Which operators carry a lower bound: 6 electrons in 5 orbitals of the cyanomethyl anion

The cyanomethyl anion (C₂H₂N⁻, SMILES N#C[CH2-], with its heavy atoms numbered from the left). Its heavy atoms lie in the xy plane. Bond lengths in Å: N–C2 1.18; C2–C3 1.35. We keep 6 electrons in 5 localized RHF/cc-pVDZ orbitals, and freeze the other 16. Filled in the mean field: 1 = sp(N), 2 = πz(N–C2), 3 = π(N–C2). Empty: 4 = πz*(N–C2), 5 = π*(N–C2–C3).

Let a_p and b_p remove an up and a down electron from orbital p, and E_pq = a_p†a_q + b_p†b_q. Then H = Σ h_pq E_pq + ½ Σ (pq|rs) (E_pq E_rs − δ_qr E_ps) is defined by these rounded integrals, with h_pq = h_qp and (pq|rs) = (qp|rs) = (rs|pq). Any others are set to zero. That can drop small repulsion integrals, apart from their mean field, which we add to h. With that and the rounding, this H is only a model of the active space. Energies are in millihartree.
h11 = −2989, h22 = −2563, h33 = −2683, h44 = −2184, h55 = −1857, h13 = −2, h15 = 3, h24 = −432, h35 = −384
(11|11) = 743, (11|22) = 467, (11|33) = 518, (11|44) = 490, (11|55) = 410, (22|22) = 515, (22|33) = 483, (22|44) = 519, (22|55) = 445, (33|33) = 552, (33|44) = 489, (33|55) = 470, (44|44) = 558, (44|55) = 480, (55|55) = 507
(12|12) = 39, (13|13) = 53, (14|14) = 56, (15|15) = 38, (23|23) = 22, (24|24) = 148, (25|25) = 12, (34|34) = 15, (35|35) = 117, (45|45) = 19
(11|15) = −3, (11|24) = 162, (11|35) = 150, (22|24) = 32, (22|35) = 28, (33|24) = 63, (33|35) = 70, (44|24) = 16, (44|35) = 19, (55|15) = 3, (55|24) = −22, (55|35) = −22
(12|14) = 43, (13|15) = 42, (23|34) = 7, (23|45) = 17, (24|35) = 105, (25|34) = 13, (25|45) = −4

E₀ is the lowest energy of this finite-basis H for 6 electrons with total spin 0. ⟨H⟩ is linear in the moments γ_pq = ⟨E_pq⟩ and Γ(pq|rs) = ⟨E_pq E_rs⟩ − δ_qr γ_ps, the spin-free one- and two-electron reduced density matrices (RDMs). As H is real, we can take the state to be real, with γ_pq = γ_qp and Γ(pq|rs) = Γ(rs|pq) = Γ(qp|sr). Minimizing ⟨H⟩ over all values of the moments that meet a chosen set of necessary conditions is a semidefinite program, and gives a lower bound (the variational 2-RDM method, or bootstrap).

Our operators are the excitations E_pq, the triplet excitations M_pq = √6 b_p†a_q, the singlet pairs S_pq = b_q a_p + b_p a_q, the triplet pairs T_pq = √6 a_q a_p, the hole pairs S† and T†, and c_p = √2 a_p and c†. The square roots only clear fractions. Averaging a state over all directions of its spin leaves γ and Γ unchanged, so we always do so, for trial states too. Then γ and Γ determine the averages of our operators' products. Normal ordering gives
⟨E_pq†E_rs⟩ = δ_pr γ_qs + Γ(qp|rs)
⟨M_pq†M_rs⟩ = 3δ_pr γ_qs − Γ(qp|rs) − 2Γ(qs|rp)
⟨S_pq†S_rs⟩ = Γ(pr|qs) + Γ(ps|qr)

The N-representability conditions that we impose are:
- Sum rules, two for the number of electrons and one for the total spin: R = Σ γ_pp − 6, R_pq = Σ_r Γ(pq|rr) − 5γ_pq and V_pq = Σ_r Γ(pr|rq) + γ_pq are zero.
- Box bounds: 0 ≤ γ_pp ≤ 2, 0 ≤ Γ(pp|qq) ≤ 4, and any other γ is within ±1 and Γ within ±2.
- ⟨A†A⟩ ≥ 0 for each single operator A above.
- The square O†O has ⟨O†O⟩ ≥ 0 for every real combination O of the operators in a chosen basis, so that their moment matrix ⟨A†B⟩ is positive semidefinite. It has a block for each type of operator, and the constant 1 counts as type E. Complete blocks give the P (S, T), Q (S†, T†) and G (E, M) conditions.

This H is small enough to diagonalize, so we do that first. To make a trial state, we take the main kets of the exact lowest state, and optimize and round their amplitudes. This trial state, which we don't normalize, gives an upper bound. In its kets, pq creates the singlet pair a_p†b_q† + a_q†b_p†, and pp creates a_p†b_p†.
ψ = 200|11 22 33⟩ − 26|11 33 44⟩ − 18|11 22 55⟩ − 11|11 24 35⟩ − 7|22 33 44⟩ − 6|11 22 35⟩ + 5|11 44 55⟩ + 4|11 23 45⟩ − 4|22 33 55⟩ − 3|11 22 44⟩ − 2|11 24 55⟩ − 2|11 33 55⟩
Its energy is U ≈ −9075.811, and its correlation energy, counted from its first ket, is 60. The orbitals hold 2.00, 1.95, 1.96, 0.05 and 0.04 electrons. By the gap we mean U minus the lower bound, and by a gain or loss a rise or fall of the lower bound. We also use E₀ to judge our progress and decide when to stop.

We start with all 111 operators in the basis. The bound is then −9077.794, and the gap is 1.983. Adding the T1 and T2 conditions as well, ⟨O†O + OO†⟩ ≥ 0 for every cubic O, would leave 0.637. The question is which of our operators the bound needs, if we let the gap grow to a limit of about 12. Choices are made before rounding, and ties or very near ties are broken arbitrarily. Gains, losses and computed bounds follow from the rounded gaps, so a very small gain or loss shows as zero. Moments, matrix entries, weights and other diagnostics are each rounded from unrounded values, so they can disagree in the last digits, or show as zero when small. Numbers are computed in floating point unless they are called proved. Proved bounds are rounded outwards, and the windows between them come from the printed numbers, as do percentages. By the minimizer we mean the optimal moments, taken near their analytic centre if they aren't unique.

Leaving aside the smallest blocks:
block | operators | gap without it | gap with no other block
E | 26 | 148.0 | 44.4
M | 25 | 3.26 | 293.7
S | 15 | 2.794 | 1908
S† | 15 | 7.21 | 1695
T | 10 | 1.983 | 4721
T† | 10 | 2.455 | 4666

The dual solution is a certificate: it writes ⟨H⟩ as the bound plus nonnegative terms, such as weighted squares. A term's slack is its value in ψ, so the slacks add up to the gap and show where the bound, or ψ, falls short. In a tight certificate, an operator's square can therefore have a large weight only if the operator nearly annihilates ψ. A certificate's split into squares isn't unique, so squares that we quote in different places can come from different splits.

These are some of the certificate's main squares:
weight | operator | slack
305 | S11† + 0.07 S24† + 0.07 S35† + 0.04 S33† + … | 0.10
259 | E24 + 0.48 E35 − 0.42 E55 + 0.75 + … | 0.96
185 | M55 + M44 + 0.97 M22 + 0.95 M33 + … | 0.03
183 | E35 − 0.28 E44 − 0.22 E22 + 0.3 + … | 0.36
60 | E45 + 0.81 E23 + 0.73 E25 − 0.45 E32 + … | 0.10
26 | S55 + 0.65 S44 − 0.2 S35 + 0.1 S33 + … | 0.04
19 | M35 + 0.89 M24 − 0.2 M33 − 0.15 M22 + … | 0.04
Since S11† puts an electron into the nearly full sp(N), it nearly annihilates ψ, and its square averages to only 0.0062 there.
Since E24 puts an electron into the nearly full πz(N–C2), it nearly annihilates ψ, and its square averages to only 0.066 there.
The sum M33 + M55 is √6 times the spin-lowering operator of π(N–C2) and π*(N–C2–C3) together, whose spins largely cancel: its square averages to 0.0092 in ψ, against 0.057 for M55 alone.

Losses from leaving out sum rules instead: the R_pp → 0.000; the other R_pq → 0.000; the spin rules → 0.016; all but R → 0.181.

We first remove the whole of blocks T, c and c†, which leaves a gap of 1.983. We then try removing each operator in turn, and drop E11, E12, E13, E14, E15, E21, E31, E41, E51, M11, M12, M14, M21, M41, S12, S13, S14, S15, S23, S25, S34, S45, S12†, S13†, S14†, S15†, S23†, S25†, S34†, S45†, T12†, T13†, T14†, T15†, T23†, T25†, T34† and T45†, which add little. That leaves a gap of 2.010. From here we remove one operator at a time. Removing an operator is like adding an infinite ε to its diagonal entry in the moment matrix. As ε grows, the bound falls at the rate Z, the operator's diagonal entry in the certificate's Gram matrix. But Z shrinks as other operators take over, at first over the range r = −Z/(dZ/dε). So Zr is a rough guide to the loss. It is usually too low, and far too low if the others can't take over fully. One extra solve gives Z and r for every operator, from the interior-point solver's Hessian on the central path at a barrier weight of gap/200. The first time, we try every removal by solving again. After that we try the four with the least Zr, five at random, and those that lost least when last tried. We take the one that loses least, and the tables show it with a random sample of the others that we tried.

Next we remove these, with the gap after each: M23 → 2.028; M45 → 2.038; E43 → 2.055; M54 → 2.076.

With 49 operators left, the gap is 2.076. We try 11 removals, and show 6.
operator | Z | r | Zr | loss
1 | 244 | 0.0021 | 0.51 | 3.15
M13 | 1.5 | 0.0080 | 0.012 | 3.86
M31 | 0.15 | 0.083 | 0.012 | 3.86
M51 | 0.0077 | 2.6 | 0.020 | 0.029
S35 | 0.91 | 0.034 | 0.031 | 0.048
T24† | 57 | 0.017 | 1.0 | 0.913
We remove M51, which moves an electron from sp(N) to π*(N–C2–C3) and flips its spin.
The new minimizer has Γ(11|55) = 0.080 (0.072 in ψ). For A = M15, B = M55 and C = M51,
⟨A†A⟩ = 3γ55 − 2Γ(11|55) − Γ(15|51) = 0.0017
⟨A†B⟩ = −3Γ(15|55) = 0.0101, ⟨B†B⟩ = 3γ55 − 3Γ(55|55) = 0.062
⟨A†C⟩ = −3Γ(15|15) = 0.140, ⟨B†C⟩ = 3γ15 − 3Γ(15|55) = 0.00, ⟨C†C⟩ = 3γ11 − 2Γ(11|55) − Γ(15|51) = 5.87
So O = A − 0.2B − 0.02C has ⟨O†O⟩ = −0.0031, against 0.0023 in ψ.

With 48 operators left, the gap is 2.105. We try 10 removals, and show 8.
operator | Z | r | Zr | loss
E33 | 16 | 0.016 | 0.26 | 5.36
E44 | 27 | 0.060 | 1.6 | 3.36
M25 | 5.6 | 0.010 | 0.056 | 0.080
M31 | 0.15 | 0.081 | 0.012 | 3.99
M32 | 0.50 | 0.050 | 0.025 | 0.037
M35 | 29 | 0.016 | 0.46 | 4.13
M43 | 0.032 | 0.87 | 0.028 | 0.043
S35 | 0.95 | 0.034 | 0.032 | 0.055
We remove M32, which moves an electron from πz(N–C2) to π(N–C2) and flips its spin.
The new minimizer has Γ(33|44) = 0.095 (0.086 in ψ) and Γ(24|35) = −0.274 (−0.253 in ψ; coefficient 210 in ⟨H⟩, counting every term with this moment). For A = M34, B = M25, C = M32 and D = M52,
⟨A†A⟩ = 3γ44 − 2Γ(33|44) − Γ(34|43) = 0.04338
⟨A†B⟩ = −2Γ(23|45) − Γ(25|43) = 0.0146, ⟨B†B⟩ = 3γ55 − 2Γ(22|55) − Γ(25|52) = 0.047
⟨A†C⟩ = 3γ24 − Γ(23|34) − 2Γ(24|33) = 0.0248, ⟨B†C⟩ = −3Γ(23|25) = −0.0046, ⟨C†C⟩ = 3γ22 − 2Γ(22|33) − Γ(23|32) = 0.075
⟨A†D⟩ = −2Γ(24|35) − Γ(25|34) = 0.4767, ⟨B†D⟩ = −3Γ(25|25) = 0.065, ⟨C†D⟩ = −2Γ(22|35) − Γ(23|52) = 0.131, ⟨D†D⟩ = 3γ22 − 2Γ(22|55) − Γ(25|52) = 5.76
So O = A − 0.2B − 0.2C − 0.08D has ⟨O†O⟩ = −0.0010, against 0.0047 in ψ.

With 47 operators left, the gap is 2.142. We try 7 removals, and show 5.
operator | Z | r | Zr | loss
E45 | 44 | 0.013 | 0.57 | 0.559
M13 | 1.5 | 0.0080 | 0.012 | 4.00
M31 | 0.16 | 0.079 | 0.013 | 4.00
S24 | 0.69 | 0.041 | 0.028 | 0.042
S35 | 0.88 | 0.034 | 0.030 | 0.047
We remove S24, which takes a singlet pair from πz(N–C2) and πz*(N–C2).

With 46 operators left, the gap is 2.184. We try 10 removals, and show 7.
operator | Z | r | Zr | loss
M25 | 6.8 | 0.013 | 0.088 | 0.094
M31 | 0.16 | 0.082 | 0.013 | 4.00
M43 | 0.037 | 1.0 | 0.037 | 0.053
M52 | 0.053 | 1.2 | 0.064 | 0.098
S35 | 0.71 | 0.034 | 0.024 | 0.029
S44 | 12 | 0.013 | 0.16 | 0.676
S44† | 0.92 | 1.5 | 1.4 | 9.71
We remove S35, which takes a singlet pair from π(N–C2) and π*(N–C2–C3).
The new minimizer has Γ(35|35) = −0.190 (−0.178 in ψ; coefficient 117 in ⟨H⟩). For A = S55, B = S35, C = S33 and D = S11,
⟨A†A⟩ = 2Γ(55|55) = 0.04018
⟨A†B⟩ = 2Γ(35|55) = 0.01636, ⟨B†B⟩ = Γ(33|55) + Γ(35|53) = 0.0395
⟨A†C⟩ = 2Γ(35|35) = −0.3810, ⟨B†C⟩ = 2Γ(33|35) = −0.1033, ⟨C†C⟩ = 2Γ(33|33) = 3.876
⟨A†D⟩ = 2Γ(15|15) = −0.0957, ⟨B†D⟩ = 2Γ(13|15) = −0.004, ⟨C†D⟩ = 2Γ(13|13) = 0.011, ⟨D†D⟩ = 2Γ(11|11) = 3.99
So O = A − 0.2B + 0.09C + 0.024D has ⟨O†O⟩ = −0.00046, against 0.0016 in ψ.

With 45 operators left, the gap is 2.213. We try 10 removals, and show 6.
operator | Z | r | Zr | loss
E24 | 256 | 0.91 | 233 | 162.4
M13 | 1.5 | 0.0081 | 0.012 | 4.00
M15 | 5.5 | 0.0074 | 0.041 | 24.51
M43 | 0.041 | 1.1 | 0.045 | 0.063
M52 | 0.048 | 1.2 | 0.058 | 0.092
M53 | 0.37 | 2.1 | 0.78 | 2.81
We remove M43, which moves an electron from π(N–C2) to πz*(N–C2) and flips its spin.
The new minimizer has Γ(33|44) = 0.095 (0.086 in ψ) and Γ(22|55) = 0.060 (0.054 in ψ). For A = M25, B = M34, C = M43 and D = M52,
⟨A†A⟩ = 3γ55 − 2Γ(22|55) − Γ(25|52) = 0.0415
⟨A†B⟩ = −2Γ(23|45) − Γ(25|43) = 0.0172, ⟨B†B⟩ = 3γ44 − 2Γ(33|44) − Γ(34|43) = 0.0406
⟨A†C⟩ = −2Γ(24|35) − Γ(25|34) = 0.467, ⟨B†C⟩ = −3Γ(34|34) = 0.032, ⟨C†C⟩ = 3γ33 − 2Γ(33|44) − Γ(34|43) = 5.74
⟨A†D⟩ = −3Γ(25|25) = 0.085, ⟨B†D⟩ = −2Γ(24|35) − Γ(25|34) = 0.467, ⟨C†D⟩ = −2Γ(23|45) − Γ(25|43) = 0.02, ⟨D†D⟩ = 3γ22 − 2Γ(22|55) − Γ(25|52) = 5.75
So O = A − B − 0.08C + 0.07D has ⟨O†O⟩ = −0.011, against 0.0089 in ψ.

With 44 operators left, the gap is 2.276. We try 12 removals, and show 7.
operator | Z | r | Zr | loss
E42 | 14 | 2.6 | 36 | 55.6
E52 | 0.20 | 1.3 | 0.26 | 0.477
M15 | 4.6 | 0.010 | 0.046 | 24.50
M25 | 1.3 | 0.035 | 0.046 | 0.051
M31 | 0.15 | 0.086 | 0.013 | 4.00
M44 | 124 | 0.0015 | 0.19 | 13.52
M52 | 0.092 | 2.5 | 0.23 | 0.395
We remove M25, which moves an electron from π*(N–C2–C3) to πz(N–C2) and flips its spin.
The new minimizer has Γ(33|44) = 0.096 (0.086 in ψ) and Γ(24|35) = −0.274 (−0.253 in ψ; coefficient 210 in ⟨H⟩). For A = M34, B = M25 and C = M52,
⟨A†A⟩ = 3γ44 − 2Γ(33|44) − Γ(34|43) = 0.0380
⟨A†B⟩ = −2Γ(23|45) − Γ(25|43) = 0.020, ⟨B†B⟩ = 3γ55 − 2Γ(22|55) − Γ(25|52) = 0.037
⟨A†C⟩ = −2Γ(24|35) − Γ(25|34) = 0.467, ⟨B†C⟩ = −3Γ(25|25) = 0.08, ⟨C†C⟩ = 3γ22 − 2Γ(22|55) − Γ(25|52) = 5.74
So O = A − 0.3B − 0.08C has ⟨O†O⟩ = −0.0048, against 0.0042 in ψ.

With 43 operators left, the gap is 2.327. We try 17 removals, and show 6.
operator | Z | r | Zr | loss
E52 | 0.19 | 1.3 | 0.25 | 0.471
M33 | 114 | 0.0011 | 0.13 | 11.26
S11 | 0.064 | 2.1 | 0.13 | 0.208
S22 | 0.24 | 0.68 | 0.16 | 0.630
S33 | 0.33 | 1.4 | 0.46 | 0.72
S24† | 3.2 | 0.092 | 0.29 | 172.2
We remove S11, which takes a singlet pair from sp(N).
The new minimizer has Γ(24|24) = −0.2624 (−0.252 in ψ; coefficient 148 in ⟨H⟩), Γ(14|14) = −0.078 (−0.067 in ψ; coefficient 56 in ⟨H⟩), Γ(11|11) = 2.00, Γ(12|12) = 0.01, Γ(22|22) = 1.926 and Γ(44|44) = 0.0374. For O = S44 + 0.14 S22 + 0.04 S11,
⟨O†O⟩ = 2Γ(44|44) + 0.0392Γ(22|22) + 0.0032Γ(11|11) + 0.56Γ(24|24) + 0.16Γ(14|14) + 0.0224Γ(12|12) = 0.0748 + 0.0755 + 0.0064 − 0.1469 − 0.0125 + 0.0002 = −0.0025, against 0.0027 in ψ.

With 42 operators left, the gap is 2.535. We try 12 removals, and show 8.
operator | Z | r | Zr | loss
E23 | 26 | 0.014 | 0.36 | 0.63
E25 | 67 | 0.023 | 1.5 | 2.47
E52 | 0.19 | 1.3 | 0.25 | 0.451
E53 | 10 | 2.3 | 23 | 40.7
M13 | 1.6 | 0.0083 | 0.013 | 3.99
M15 | 4.1 | 0.012 | 0.049 | 24.50
M31 | 0.20 | 0.071 | 0.014 | 3.99
M34 | 14 | 0.14 | 2.0 | 0.55
We remove E52, which moves an electron from πz(N–C2) to π*(N–C2–C3).
The new minimizer has Γ(23|34) = −0.025 (−0.005 in ψ; coefficient 14 in ⟨H⟩). For A = E32, B = E34, C = E54 and D = E52,
⟨A†A⟩ = γ22 + Γ(23|32) = 0.0368
⟨A†B⟩ = γ24 + Γ(23|34) = 0.0024, ⟨B†B⟩ = γ44 + Γ(34|43) = 0.005
⟨A†C⟩ = Γ(23|54) = −0.0446, ⟨B†C⟩ = Γ(34|45) = −0.0051, ⟨C†C⟩ = γ44 + Γ(45|54) = 0.055
⟨A†D⟩ = Γ(23|52) = 0.061, ⟨B†D⟩ = Γ(25|34) = 0.082, ⟨C†D⟩ = γ24 + Γ(25|54) = 0.023, ⟨D†D⟩ = γ22 + Γ(25|52) = 1.91
So O = A + 0.9B + 0.9C − 0.1D has ⟨O†O⟩ = −0.011, against 0.0075 in ψ.

With 41 operators left, the gap is 2.986. We try 12 removals, and show 7.
operator | Z | r | Zr | loss
E34 | 53 | 0.020 | 1.1 | 1.89
E55 | 80 | 0.023 | 1.8 | 403
M15 | 4.3 | 0.012 | 0.052 | 24.47
M31 | 0.25 | 0.066 | 0.017 | 4.00
M34 | 15 | 0.13 | 2.0 | 0.56
M52 | 0.11 | 2.6 | 0.29 | 0.56
S44 | 6.2 | 0.015 | 0.093 | 0.86
We remove M34, which moves an electron from πz*(N–C2) to π(N–C2) and flips its spin.
The new minimizer has Γ(33|44) = 0.118 (0.086 in ψ), γ22 = 1.94, γ44 = 0.060, Γ(22|55) = 0.09, Γ(24|35) = −0.29, Γ(25|34) = 0.08, Γ(25|52) = −0.04 and Γ(34|43) = −0.056. For O = M34 − 0.1 M52,
⟨O†O⟩ = [3γ44 − 2Γ(33|44) − Γ(34|43)] + 0.01[3γ22 − 2Γ(22|55) − Γ(25|52)] + 0.2[2Γ(24|35) + Γ(25|34)] = 0.000 + 0.057 − 0.100 = −0.043, against 0.0077 in ψ.

Next we remove M52, which leaves a gap of 3.55.

With 39 operators left, the gap is 3.55. We try 12 removals, and show 6.
operator | Z | r | Zr | loss
E23 | 26 | 0.010 | 0.26 | 0.55
M13 | 1.9 | 0.010 | 0.019 | 4.00
M55 | 112 | 0.0014 | 0.16 | 25.00
S22 | 0.19 | 0.74 | 0.14 | 0.61
S44 | 8.0 | 0.014 | 0.11 | 0.90
S55 | 19 | 0.010 | 0.19 | 1.07
We remove E23, which moves an electron from π(N–C2) to πz(N–C2). That makes the constant matter more: its loss rises from 3.87 to 6.40.
The new minimizer has Γ(23|54) = −0.050 (−0.040 in ψ; coefficient 34 in ⟨H⟩) and Γ(23|45) = −0.001 (−0.005 in ψ; coefficient 34 in ⟨H⟩). For A = E32, B = E45, C = E23 and D = E54,
⟨A†A⟩ = γ22 + Γ(23|32) = 0.043
⟨A†B⟩ = Γ(23|45) = −0.001, ⟨B†B⟩ = γ55 + Γ(45|54) = 0.044
⟨A†C⟩ = Γ(23|23) = 0.013, ⟨B†C⟩ = Γ(23|54) = −0.050, ⟨C†C⟩ = γ33 + Γ(23|32) = 0.056
⟨A†D⟩ = Γ(23|54) = −0.050, ⟨B†D⟩ = Γ(45|45) = 0.011, ⟨C†D⟩ = Γ(23|45) = −0.001, ⟨D†D⟩ = γ44 + Γ(45|54) = 0.061
So O = A − B − 0.9C + 0.8D has ⟨O†O⟩ = −0.036, against 0.0042 in ψ.

With 38 operators left, the gap is 4.10. We try 12 removals, and show 7.
operator | Z | r | Zr | loss
M13 | 3.3 | 0.0078 | 0.026 | 4.00
M15 | 6.4 | 0.0086 | 0.055 | 24.50
S22 | 0.21 | 1.0 | 0.21 | 0.74
S44 | 7.0 | 0.015 | 0.11 | 0.61
S22† | 13 | 0.0086 | 0.11 | 113.7
S35† | 2.6 | 0.083 | 0.22 | 0.44
T24† | 59 | 0.0037 | 0.22 | 0.89
We remove S35†, which puts a singlet pair into π(N–C2) and π*(N–C2–C3).

With 37 operators left, the gap is 4.54. We try 10 removals, and show 7.
operator | Z | r | Zr | loss
E44 | 46 | 0.029 | 1.3 | 7.39
E45 | 2.3 | 0.048 | 0.11 | 0.27
M33 | 118 | 0.0039 | 0.46 | 11.77
S22 | 0.26 | 0.84 | 0.22 | 0.74
S33 | 0.21 | 1.1 | 0.23 | 0.50
S55 | 15 | 0.012 | 0.18 | 0.70
S33† | 18 | 0.011 | 0.20 | 64.9
We remove E45, which moves an electron from π*(N–C2–C3) to πz*(N–C2).

With 36 operators left, the gap is 4.81. We try 15 removals, and show 9.
operator | Z | r | Zr | loss
E32 | 68 | 0.061 | 4.1 | 4.70
E34 | 30 | 0.0073 | 0.22 | 120.0
M44 | 102 | 0.0043 | 0.44 | 13.22
M53 | 0.44 | 2.1 | 0.92 | 3.59
S33 | 0.21 | 1.1 | 0.23 | 0.30
S44 | 10 | 0.013 | 0.13 | 25.6
S55† | 0.67 | 3.0 | 2.0 | 76.1
T24† | 49 | 0.0022 | 0.11 | 68.0
T35† | 17 | 0.0052 | 0.088 | 68.0
We remove S33, which takes a singlet pair from π(N–C2).

With 35 operators left, the gap is 5.11. We try 14 removals, and show 6.
operator | Z | r | Zr | loss
1 | 420 | 0.0056 | 2.4 | 11.16
M13 | 22 | 0.019 | 0.42 | 4.56
S22 | 0.25 | 0.92 | 0.23 | 0.60
S44 | 11 | 0.019 | 0.21 | 26.8
T24† | 50 | 0.0036 | 0.18 | 68.0
T35† | 11 | 0.011 | 0.12 | 68.0
We remove S22, which takes a singlet pair from πz(N–C2).

With 34 operators left, the gap is 5.71. We try 13 removals, and show 6.
operator | Z | r | Zr | loss
E22 | 49 | 0.022 | 1.1 | 7.55
E44 | 55 | 0.029 | 1.6 | 9.13
M13 | 21 | 0.018 | 0.38 | 4.49
M53 | 0.50 | 3.7 | 1.9 | 4.10
S44 | 3.0 | 0.13 | 0.39 | 26.7
T24† | 43 | 0.0047 | 0.20 | 68.0
We remove M53, which moves an electron from π(N–C2) to π*(N–C2–C3) and flips its spin.

Every removal that we try now would take the gap past our limit, so we stop. A check of all the removals shows that the cheapest, of M13, would raise it to 14.21. We end with these 33 operators, for which the bound is −9085.62 and the gap is 9.81:
Block E: 1, E22, E24, E25, E32, E33, E34, E35, E42, E44, E53, E54, E55
Block M: M13, M15, M22, M24, M31, M33, M35, M42, M44, M55
Block S: S44, S55
Block S†: S11†, S22†, S24†, S33†, S44†, S55†
Block T†: T24†, T35†

Losses don't add. Two operators that can stand in for each other lose more together than the sum, and two that need each other lose less. We try a random 40 of the 299 pairs that share an orbital or a block. These are the three that lose most relative to the sum, the two that lose least, and three more at random:
A | B | without A | without B | without both
1 | E53 | 15.66 | 62.3 | 74.0
E22 | M24 | 8.78 | 18.30 | 51.7
E22 | M42 | 8.78 | 51.6 | 61.7
E35 | E53 | 176.2 | 62.3 | 659
E35 | S55 | 176.2 | 26.2 | 190.8
M24 | M42 | 18.30 | 51.6 | 240.4
S11† | S22† | 435 | 146.1 | 503
S33† | S44† | 106.1 | 140.5 | 217.9

The sum-of-squares certificate for the conditions that we chose, rounded to rational numbers and verified in exact arithmetic, proves E₀ ≥ −9085.62. These are some of its main squares:
weight | operator | slack
264 | E24 − 0.5 E55 + 0.45 E35 + 1.2 + … | 1.7
241 | S11† + 0.1 S33† + 0.09 S24† + 0.06 S44† + … | 0.4
188 | M33 + 0.97 M55 + 0.88 M22 + 0.86 M44 + … | 0.1
185 | E35 − 0.25 E55 − 0.16 E33 + 0.45 + … | 0.9
81 | E32 + 0.85 E54 − 0.03 E34 | 0.4
31 | M35 + 0.88 M24 + 0.55 M44 + 0.54 M22 + … | 3.0
To see why S11† and S44† go together, note that S11†|22 33 44⟩ = S44†|11 22 33⟩. These kets have amplitudes −7 and 200 in ψ, so they cancel in S11† + 0.035 S44†. Its square averages to 0.0016 in ψ, against 0.0062 for S11† alone.

With the trial state, we have proved −9085.62 ≤ E₀ ≤ −9075.81, a window of 9.81, or 16% of ψ's correlation energy. Our earlier diagonalization gave E₀ ≈ −9076.11, so the lower bound is off by 9.51 and the upper by 0.30.